24 spin-polarized electrons on Haldane's sphere at 2l = 29 with V₁, V₃, V₅ and V₇ repulsion

N = 24 spin-polarized electrons share the 30 orbitals of one Landau level on a sphere, a finite shell with l = 29/2. That is one flux quantum below the value 2l = (5/4) N of the conjugate Laughlin ν = 4/5 state. With n_m the number of pairs of angular momentum 2l − m (m odd), and Haldane's pseudopotentials V_m as coefficients,
H = n₁ + 0.6 n₃ + 0.4 n₅ + 0.2 n₇.
Bound the ground-state energy E.

Bounds are rounded outwards (lower ones down, upper ones up), and the certificate's constant down. Gaps come from the printed numbers.

The 15 numbers n_m ≥ 0 sum to 276. Spread evenly over the pair states they give 74.488, the mean energy of all 593,775 states. The occupations 011111111111100001111111111110 of the L_z orbitals give E ≤ 72.439. An unrestricted determinant (0.2 s) gives E ≤ 72.028. The best vector in 11,963 occupation states (6 s) gives E ≤ 71.742. Gaps to the best upper bound are given as shares of the 2.746 gained below that mean.

Minimizing ⟨H⟩ over mean n_m, under conditions that every state obeys, bounds E from below. The rank-k density multipole has the square G_k = 24 + 2 Σ R_k(m) n_m ≥ 0, where the 6j symbol in R_k(m) = 30(−1)^m{29/2 29/2 29−m; 29/2 29/2 k} makes it a polynomial in x = (29 − m)(30 − m)/449.5 − 1: R₁ = x, R₂ = (2697 x² + 6 x − 899)/1792. The six holes form h_m = n_m − (3/5) w_m ≥ 0 pairs in a channel of w_m states, so n₁ ≥ 171/5, n₃ ≥ 159/5, n₅ ≥ 147/5 and so on.
With G₁ alone, the minimum 5.846 has n₃ = 458/47 and n₉ ≈ 266.26, where R₁ ≈ 0.562, −0.066 and G₁ = 0. Dually, with rounded multipliers, every V_m ≥ 0.0627 + 0.9564 R₁, and Σ R_k n_m ≥ −12, so E ≥ 276·0.0627 − 12·0.9564 ≥ 5.828.
With G₁ and G₂ alone, the minimum 54.734 has n₃ ≈ 91.22, n₉ ≈ 130.07 and n₂₉ ≈ 54.71, where R₂ ≈ −0.025, −0.495, 1.000 and G₁ = G₂ = 0. Dually, again with rounded multipliers, every V_m ≥ 0.2443 + 0.6512 R₁ + 0.4069 R₂, so E ≥ 276·0.2443 − 12·1.0581 ≥ 54.729.
With G₁, …, G₃ alone, the minimum 58.432 has n₁ ≈ 58.43, n₉ ≈ 166.27, n₂₃ ≈ 16.49 and n₂₅ ≈ 34.81, where R₃ ≈ 0.115, 0.093, −0.500, −0.746 and G₁ = G₂ = G₃ = 0.
With G₁, …, G₅ alone, the minimum 61.065 has n₁ ≈ 39.45, n₃ ≈ 36.03, n₉ ≈ 134.92, n₂₁ ≈ 64.09 and n₂₃ ≈ 1.52, where R₅ ≈ −0.391, −0.099, −0.105, 0.329, 0.009 and G₁ = G₂ = G₃ = G₅ = 0.
Each row gives the bound, and the multipole that its minimum violates most, both from unrounded n_m.
conditions | E ≥ | gap | worst multipole | time
G_k, k ≤ 1 | 5.846 | 2400% | G₂ = −240 | <1 ms
G_k, k ≤ 2 | 54.734 | 619% | G₂₁ = −143 | <1 ms
G_k, k ≤ 3 | 58.432 | 485% | G₆ = −121 | <1 ms
G_k, k ≤ 4 | 58.432 | 485% | G₆ = −121 | 1 ms
G_k, k ≤ 5 | 61.065 | 389% | G₆ = −133 | 1 ms
G_k, k ≤ 6 | 65.604 | 224% | G₁₅ = −66 | 2 ms
G_k, k ≤ 8 | 65.694 | 220% | G₁₀ = −56 | 2 ms
G_k, k ≤ 10 | 68.254 | 127% | G₁₁ = −70 | 3 ms
G_k, k ≤ 12 | 69.511 | 81% | G₁₄ = −48 | 5 ms
G_k, k ≤ 16 | 70.191 | 56% | G₂₁ = −21 | 10 ms
G_k, k ≤ 20 | 70.215 | 56% | G₂₂ = −6.3 | 10 ms
G_k, k ≤ 28 | 70.279 | 53% | all ≥ 0 | 20 ms
all G_k, holes | 70.976 | 28% | all ≥ 0 | 20 ms

A rounded certificate for the full linear program subtracts
0.3173 G₁ + 0.2136 G₂ + 0.0278 G₅ + 0.002 G₁₄ + 0.0007 G₂₁ + 0.0447 h₁ + 0.0515 h₅ + 0.0496 h₇ + 0.0875 h₁₁ + 0.121 h₁₃ + 0.1123 h₁₅ + 0.0792 h₁₇ + 0.0447 h₁₉ + 0.0168 h₂₁
from H, leaving the constant −0.876660 and pair energies ≥ 0.260311. So E ≥ 276·0.260311 − 0.876660 ≥ 70.969. The best trial state's excess of 0.773 over that sits, by unrounded values, in h₁₁ (24%), G₂ (20%), h₇ (20%), G₅ (11%), h₁₃ (10%) and h₅ (8%), with the other 7% in smaller terms. The unrounded certificate, which isn't printed, proves the stronger 70.976.

For cubic O, O†O + OO† has no three-body part, so it constrains the n_m too. Its positivity for O = a†a†a† (T1: 39 blocks up to 5×5, 90 ms) leaves the bound as it is. Adding O = a†a†a (T2: 43 blocks up to 15×15, 0.2 s) gives 71.545 (gap 7.2%). In all, 71.545 ≤ E ≤ 71.742, with the lower bound from the run with T2, whose own certificate isn't printed.

The mean n_m for m ≤ 19 at each optimum, and the structure factor from all the unrounded n_m (uncertified):
m | x | spread evenly | linear program | + T1, T2 | best trial
1 | 0.81 | 36.17 | 34.20 | 34.20 | 34.21
3 | 0.56 | 33.63 | 32.69 | 32.87 | 32.10
5 | 0.33 | 31.09 | 29.40 | 29.61 | 30.59
7 | 0.13 | 28.55 | 27.00 | 28.91 | 30.17
9 | −0.07 | 26.01 | 35.86 | 31.25 | 28.99
11 | −0.24 | 23.48 | 22.20 | 23.50 | 24.34
13 | −0.39 | 20.94 | 19.80 | 20.50 | 20.41
15 | −0.53 | 18.40 | 17.40 | 17.40 | 17.54
17 | −0.65 | 15.86 | 15.00 | 15.24 | 15.08
19 | −0.76 | 13.32 | 12.60 | 12.76 | 12.68
G_k/24 for k = 1, …, 12, linear program: 0, 0, 0.11, 0.74, 0, 0.10, 0.29, 0.58, 0.14, 0.01, 0.28, 0.44.
+ T1, T2: 0.002, 0.03, 0.14, 0.58, 0.10, 0.14, 0.29, 0.43, 0.20, 0.15, 0.21, 0.32.
Best trial: 0.00, 0.03, 0.09, 0.62, 0.12, 0.21, 0.21, 0.35, 0.22, 0.23, 0.24, 0.27.

With the same H and other fluxes:
2l | E ≥ | E ≤
27 | 77.571 | 77.572
28 | 74.377 | 74.704
29 | 71.545 | 71.742
30 | 68.867 | 69.369
The cusp E(28) + E(30) − 2E(29) lies between −0.240 and 0.983, which leaves its sign open.